The order of the low levels of two electrons on charges 3/2, 3/2, 3/2, 3/2 and 1/2 (centred square, R = 1.5 bohr)

Two electrons move in the continuum around fixed point charges: X(2), X(3), X(4) and X(5) go round a square, at a distance R from X(1) at its centre, where R = 1.5. In atomic units Ĥ = h₁ + h₂ + 1/r₁₂, with h = −∇²/2 − (3/2)/r_X(1) − (3/2)/r_X(2) − (3/2)/r_X(3) − (3/2)/r_X(4) − (1/2)/r_X(5). Energies omit the Coulomb energy among the centres, (3/4)/1.5 + 3·(9/4)/1.5 + 2·(3/4)/2.1213 + 2·(9/4)/2.1213 + (3/4)/3 + (9/4)/3 ≈ 8.828. The point group is C2v, with X(1) at (0, 0, −0.23), X(2) at (0, 1.50, −0.23), X(3) at (0, 0, 1.27) and X(5) at (0, 0, −1.73) and the others placed by symmetry. Levels are numbered 1¹A₁, 2¹A₁, … in each sector. How much of their order can be proved?

Bounds are rounded outwards (lower ones down, upper ones up). Gaps come from the printed numbers.

The states of h below −1 are counted by the eigenvalues above 1 of its Birman–Schwinger kernel. Expanding that in 1425 Sturmians, with a bound on the rest, shows that eigenvalue number 29 is at most 0.979, so there are only 28: 12×a₁ + 7×b₂ + 6×b₁ + 3×a₂. Gaussian orbitals |i⟩ approximate those, and 3×b₂ + 5×a₁ + 2×b₁ + a₂ more allow for correlation. Bounds on their residuals prove h ≥ Σ eᵢ|i⟩⟨i| − 1(1 − P), where P projects on all 39. These are the main ones used below, with their radius about the centre of charge, their mean inverse distance from each kind of centre (which shows where they sit) and their e:

orbital | √⟨r²⟩ | ⟨1/r_X(1)⟩ | ⟨1/r_X(2)⟩ | ⟨1/r_X(3)⟩ | ⟨1/r_X(5)⟩ | e
1a₁ | 1.05 | 1.49 | 0.70 | 0.81 | 0.58 | −4.522
1b₂ | 1.60 | 0.74 | 1.02 | 0.52 | 0.49 | −3.531
2a₁ | 1.51 | 0.79 | 0.56 | 1.44 | 0.48 | −3.389
3a₁ | 1.75 | 0.97 | 0.95 | 0.50 | 0.49 | −2.898
1b₁ | 1.7 | 0.74 | 0.53 | 0.58 | 0.47 | −2.611
4a₁ | 2.0 | 0.72 | 0.50 | 0.56 | 0.92 | −2.345
2b₂ | 2.1 | 0.54 | 0.53 | 0.61 | 0.42 | −2.085

Without repulsion a configuration has its bare energy, the sum of its e. A state with an electron outside P is only known to lie above −4.522 − 1 = −5.522, a ceiling on every bound from these orbitals. Bazley's projection restores part of the repulsion: by Cauchy–Schwarz, 1/r₁₂ is at least the operator that is (Q r₁₂ Q)⁻¹ on a set Q of configurations and 0 elsewhere, so that replacement lowers every level. Here Q holds all 1521 products, and the true Ĥ in the same space gives upper bounds (36 s). Each gap is relative to the level's distance below the one-electron ion at −4.518.

level | leading configuration (uncertified) | its bare energy | lower | upper | gap
1¹A₁ | (1a₁)² 95% | −4.522 − 4.522 = −9.044 | −8.202 | −8.158 | 1.2%
1³B₂ | 1a₁ 1b₂ 98% | −4.522 − 3.531 = −8.053 | −7.516 | −7.503 | 0.44%
1³A₁ | 1a₁ 2a₁ 99% | −4.522 − 3.389 = −7.911 | −7.344 | −7.330 | 0.50%
1¹B₂ | 1a₁ 1b₂ 96% | −4.522 − 3.531 = −8.053 | −7.320 | −7.283 | 1.3%
2¹A₁ | 1a₁ 2a₁ 90% | −4.522 − 3.389 = −7.911 | −7.166 | −7.128 | 1.5%
2³A₁ | 1a₁ 3a₁ 99% | −4.522 − 2.898 = −7.420 | −6.863 | −6.844 | 0.82%
3¹A₁ | 1a₁ 3a₁ 71% | −4.522 − 2.898 = −7.420 | −6.756 | −6.712 | 2.0%
1³B₁ | 1a₁ 1b₁ 98% | −4.522 − 2.611 = −7.133 | −6.585 | −6.564 | 1.0%
1¹B₁ | 1a₁ 1b₁ 95% | −4.522 − 2.611 = −7.133 | −6.492 | −6.448 | 2.3%
2³B₂ | 1b₂ 2a₁ 98% | −3.531 − 3.389 = −6.920 | −6.428 | −6.415 | 0.69%
2¹B₂ | 1b₂ 2a₁ 87% | −3.531 − 3.389 = −6.920 | −6.393 | −6.376 | 0.91%
4¹A₁ | (1b₂)² 59% | −3.531 − 3.531 = −7.062 | −6.377 | −6.328 | 2.7%
3³A₁ | 1a₁ 4a₁ 97% | −4.522 − 2.345 = −6.867 | −6.365 | −6.348 | 0.93%
5¹A₁ | 1a₁ 4a₁ 73% | −4.522 − 2.345 = −6.867 | −6.315 | −6.277 | 2.2%
3³B₂ | 1a₁ 2b₂ 97% | −4.522 − 2.085 = −6.607 | −6.125 | −6.109 | 1.0%
3¹B₂ | 1a₁ 2b₂ 86% | −4.522 − 2.085 = −6.607 | −6.079 | −6.048 | 2.0%

The same calculation puts every other level at −6.047 or above, so exactly 9·1 + 7·3 = 30 states lie lower, counting each level's spin and spatial degeneracy. The proved order is 1¹A₁ < 1³B₂ < 1³A₁ < 1¹B₂ < 2¹A₁ < 2³A₁ < 3¹A₁ < 1³B₁ < 1¹B₁ < 2³B₂ < {2¹B₂, 4¹A₁, 3³A₁} < 5¹A₁ < 3³B₂ < 3¹B₂, with chains of overlapping enclosures in braces. Within braces, 2¹B₂ lies below 3³A₁. Repulsion puts 2³B₂ below 4¹A₁, although 1b₂ 2a₁ starts 0.142 above (1b₂)².

Separate Temple–Lehmann bounds with correlated Gaussians, listed only where they beat Bazley's and at least halve the gap, narrow 1¹A₁ to [−8.163236, −8.163134], 1³B₂ to [−7.5038167, −7.5037470], 1³A₁ to [−7.331483, −7.331197] and 2³A₁ to [−6.8503, −6.8454].

Where one configuration makes up at least half of both a triplet and a singlet of the same symmetry, the best of these enclosures test Hund's rule. The means are those of the pure configuration in each spin:

configuration | levels | ⟨r₁₂⟩ | ⟨1/r₁₂⟩ | singlet − triplet | lower level
1a₁ 1b₂ | 1³B₂, 1¹B₂ | 2.03, 1.53 | 0.564, 0.837 | [0.1837470, 0.2208167] | triplet
1a₁ 2a₁ | 1³A₁, 2¹A₁ | 1.92, 1.49 | 0.593, 0.883 | [0.165197, 0.203483] | triplet
1a₁ 3a₁ | 2³A₁, 3¹A₁ | 1.94, 1.81 | 0.585, 0.824 | [0.0894, 0.1383] | triplet
1a₁ 1b₁ | 1³B₁, 1¹B₁ | 1.97, 1.71 | 0.589, 0.749 | [0.072, 0.137] | triplet
1b₂ 2a₁ | 2³B₂, 2¹B₂ | 2.18, 2.06 | 0.516, 0.605 | [0.022, 0.052] | triplet
1a₁ 4a₁ | 3³A₁, 5¹A₁ | 2.15, 2.08 | 0.538, 0.653 | [0.033, 0.088] | triplet
1a₁ 2b₂ | 3³B₂, 3¹B₂ | 2.23, 2.20 | 0.518, 0.571 | [0.030, 0.077] | triplet